3-state Potts model on the three-layer fcc(100) film, with J₁, J₁′, J₁″ and J₂

The infinite three-layer fcc(100) film consists of the integer points (x, y, z) with x + y + z even and z = 0, 2 (type A) or 1 (type B), with metric R² = x² + y² + z². Each site has one of 3 colours s, and H = Σ J δ(sᵢ, sⱼ), counting each pair once, with couplings labelled by symmetry class.

class | R² | example | pairs per site
1 | 2 | (0,0,0) to (1,0,1), A–B | 8/3
1′ | 2 | (0,0,0) to (1,1,0), A–A | 4/3
1″ | 2 | (1,0,1) to (0,1,1), B–B | 2/3
2 | 4 | (0,0,0) to (2,0,0), A–A, Δz = 0 | 4/3

Bound the ground-state energy per site, E₀, for (J₁, J₁′, J₁″, J₂) = (−12, −8, 10, 13), (6, 5, 6, 3) and (4, 4, 4, 1).

With spatial averages P = ⟨δ(sᵢ, sⱼ)⟩, the energy per site is E = (8/3)J₁P₁ + (4/3)J₁′P₁′ + (2/3)J₁″P₁″ + (4/3)J₂P₂. An inequality that holds in every state of a small cluster can be averaged over all the cluster's symmetry images. That makes it a linear constraint on these moments in any configuration, periodic or not. Below, a, b, c, … are the values on a cluster's sites, in order, and brackets give the classes of their pairs. Each step adds a constraint that the last optimum violates, and minimizes E again. The steps were picked from a wider search, with the final certificate known.

For (−12, −8, 10, 13), E = −32P₁ − (32/3)P₁′ + (20/3)P₁″ + (52/3)P₂. Term by term, E ≥ −128/3 at the moments (P₁, P₁′, P₁″, P₂) = (1, 1, 0, 0).
On the right triangle a (0,0,0), b (2,0,0), c (1,0,1) [ac, bc in class 1; ab in 2], weights 1, 1, −1 give ⟨Σ N²⟩ = 3 − 4P₁ + 2P₂ ≥ 1, or L₁ = 1 − 2P₁ + P₂ ≥ 0. Here N is the total weight of the sites of one colour, and 3 integers with a given sum have the least Σ N² when as equal as possible. It was −1 at the last optimum; now linear programming gives E ≥ −80/3 at (1/2, 1, 0, 0).
On the right triangle a (0,0,0), b (2,0,0), c (1,1,0) [ac, bc in 1′; ab in 2], weights 1, 1, −1 give ⟨Σ N²⟩ = 3 − 4P₁′ + 2P₂ ≥ 1, or L₂ = 1 − 2P₁′ + P₂ ≥ 0. It was −1; now E ≥ −76/3 at (1, 1, 0, 1).
On (0,0,0), (1,0,1), (0,1,1) [ab, ac in 1; bc in 1″], weights −1, 1, 1 give ⟨Σ N²⟩ = 3 − 4P₁ + 2P₁″ ≥ 1, or L₃ = 1 − 2P₁ + P₁″ ≥ 0. It was −1; now E ≥ −64/3 at (1/2, 1/2, 0, 0).
The certificate is E + 64/3 = 12L₁ + (16/3)L₂ + 4L₃ + (8/3)P₁″, in which no term is negative. From above, a search of periodic cells suggests colour 1 at (0,0,0), (1,3,0), (1,0,1), (1,2,1), (0,0,2), (1,1,2); otherwise colour 2, with periods (2,2,0), (2,−2,0) (12-site cell). Per cell 16 of 32, 8 of 16, 0 of 8 and 0 of 16 pairs are alike, which matches the optimum, so E₀ = −64/3.
Relative to the ordering energy (a uniformly random configuration’s energy minus this one’s), −56/9 + 64/3 = 136/9, the gap went 141%, 35%, 26%, 0, and dropping one constraint reopens it to 62% (L₁), 35% (L₂) or 26% (L₃). For general couplings the multipliers are (2J₁′ + 4J₂)/3 on L₁, −2J₁′/3 on L₂, (−4J₁ − 2J₁′ − 4J₂)/3 on L₃ and (4J₁ + 2J₁′ + 2J₁″ + 4J₂)/3 on P₁″. Varying J₁″ alone, the proof holds for J₁″ ≥ 6. Below 6 the structure is beaten by colour 1 everywhere, with moments (1, 1, 1, 1).

For (6, 5, 6, 3), E = 16P₁ + (20/3)P₁′ + 4P₁″ + 4P₂. With L₁ to L₃, E ≥ 0 at (0, 0, 0, 0).
On the regular tetrahedron a (0,0,0), b (1,1,0), c (1,0,1), d (0,1,1) [ac, ad, bc, bd in 1; ab in 1′; cd in 1″], unit weights give ⟨Σ N²⟩ = 4 + 8P₁ + 2P₁′ + 2P₁″ ≥ 4+1+1, or L₄ = −1 + 4P₁ + P₁′ + P₁″ ≥ 0. It was −1; now E ≥ 4 at (0, 0, 1, 0).
On the square a (1,−1,0), b (0,0,0), c (2,0,0), d (1,1,0) [ab, ac, bd, cd in 1′; ad, bc in 2], unit weights give ⟨Σ N²⟩ = 4 + 8P₁′ + 4P₂ ≥ 4+1+1, or L₅ = −1 + 4P₁′ + 2P₂ ≥ 0. It was −1; now E ≥ 14/3 at (0, 1/4, 3/4, 0).
On a (1,−1,0), b (0,0,0), c (2,0,0), d (1,1,0), e (1,0,1) [ae, be, ce, de in 1; ab, ac, bd, cd in 1′; ad, bc in 2], unit weights give ⟨Σ N²⟩ = 5 + 8P₁ + 8P₁′ + 4P₂ ≥ 4+4+1, or L₆ = −1 + 2P₁ + 2P₁′ + P₂ ≥ 0. It was −1/2; now E ≥ 44/9 at (1/6, 1/3, 0, 0).
On a (0,0,0), b (2,0,0), c (1,1,0), d (0,2,0), e (1,0,1), f (0,1,1), g (2,1,1), k (1,2,1), with [ab] for δ(a, b), add these lines, whose means follow the arrows:
  [ae] + [af] + [be] + [bg] + [ce] + [cf] + [cg] + [ck] + [df] + [dk] → 10P₁
  [ac] + [bc] + [cd] → 3P₁′
  [eg] + [fk] + [gk] → 3P₁″
  [ab] + [ad] → 2P₂
Over 3⁸ states the least sum is 3, so L₇ = −3 + 10P₁ + 3P₁′ + 3P₁″ + 2P₂ ≥ 0. It was −1/3; now E ≥ 16/3 at (0, 1/2, 1/2, 0).
The certificate is E − 16/3 = (4/3)L₆ + (4/3)L₇. Take colour 1 where x − y ≡ 0 mod 3; colour 2 for 1; otherwise colour 3 (9-site cell). Per cell 0 of 24, 6 of 12, 3 of 6 and 0 of 12 pairs are alike, which matches the optimum, so E₀ = 16/3.
Relative to the ordering energy, 92/9 − 16/3 = 44/9, the gap went 109%, 27%, 14%, 9.1%, 0, and dropping one constraint reopens it to 14% (L₆) or 9.1% (L₇). The simpler choice of colour 1 at (1,0,1), (0,1,1); colour 2 at (0,0,0), (0,2,2); otherwise colour 3, with periods (1,1,0), (2,−2,0) (6-site cell) has moments (0, 1/2, 1, 0), so the certificate's nonzero term is L₇ = 3/2, and it lies (4/3)·(3/2) = 2 above the lower bound.

For (4, 4, 4, 1), E = (32/3)P₁ + (16/3)P₁′ + (8/3)P₁″ + (4/3)P₂. With L₁ to L₇, E ≥ 10/3 at (1/4, 0, 0, 1/2).
The certificate is E − 10/3 = 2L₄ + (4/3)L₆ + (2/3)P₁′ + (2/3)P₁″. Take colour 1 where y − z ≡ 0 mod 3; colour 2 for 2; otherwise colour 3 (9-site cell). Per cell 6 of 24, 0 of 12, 0 of 6 and 6 of 12 pairs are alike, which matches the optimum, so E₀ = 10/3.
Relative to the ordering energy, 20/3 − 10/3 = 10/3, dropping one constraint reopens the gap to 33% (L₄). Dropping just L₆ costs nothing. As P₂ = 1/2 − (1/2)L₄ + L₆ − (3/2)P₁′ + (1/2)P₁″, any configuration within ε of E₀ has 1/2 − (9/4)ε ≤ P₂ ≤ 1/2 + (3/4)ε.

The searches whose results were kept took 0.3 s.